The saturation field of the spin-3/2 Heisenberg J₁–J₂ chain

Each site n ∈ ℤ has a spin Sₙ of length 3/2 (ħ = 1), and

H = H₀ − h Sᶻ_total, with H₀ = Σₙ [Sₙ·Sₙ₊₁ + Sₙ·Sₙ₊₂].

Bracket h_sat, the least h at which the polarized state is a ground state.

Upper bounds are rounded up, after adding a tiny safety margin.

The polarized state has ⟨H₀⟩ = 4.5 per site. A magnon (one spin lowered by a step) of momentum k costs h + T(k), with T(k) = −6 + 3 cos k + 3 cos 2k.

With u = cos k, h + T = h + 6u² + 3u − 9. This is h at k = 0 and h − 6 at k = π. Over all k, the largest root in h occurs at cos k = −1/4. Below it a magnon lowers the energy, so h_sat ≥ h₁ = 9.375, where h + T = 6(u + 0.25)².

For each spin let ν = s − Sᶻ and β = S⁺/√(2s). Then, summing the quadratic form over sites, H = const + β†(h + T)β + V, with

V = Σₙ [νₙνₙ₊₁ + νₙνₙ₊₂ + (h − 6) νₙ(νₙ − 1)/3].

At h = 9.375, with |A|² = A†A, β†(h + T)β = Σₙ [(1/8) |2S⁺ₙ + S⁺ₙ₊₁ + 2S⁺ₙ₊₂|²]. Every part is nonnegative at h₁, so h_sat = h₁ exactly.

For comparison, H is the sum of the translates of

K = (1/2) (S₁·S₂ + S₂·S₃) + S₁·S₃ − h[(1/3) (Sᶻ₁ + Sᶻ₂ + Sᶻ₃)],

whose polarized state lies below all its states with 1, 2, 3 and 4 magnons beyond h ≈ 11.25000, 9.750, 8.250 and 6.375 respectively (no larger number needs more than the highest of these), so h_sat ≤ 11.25001. Adding to K the best terms that cancel between translates gives 9.37501.

With coupling g on Sₙ·Sₙ₊₂, the cluster S₁…S₄ confirms each h₁ as h_sat to 0.00001:

g | h₁ | reached at
−1 | 6 | k = π
0.25 | 6 | k = π
0.5 | 6.75 | cos k = −1/2
1.5 | 12.25 | cos k = −1/6
2 | 15.1875 | cos k = −1/8
3 | 21.125 | cos k = −1/12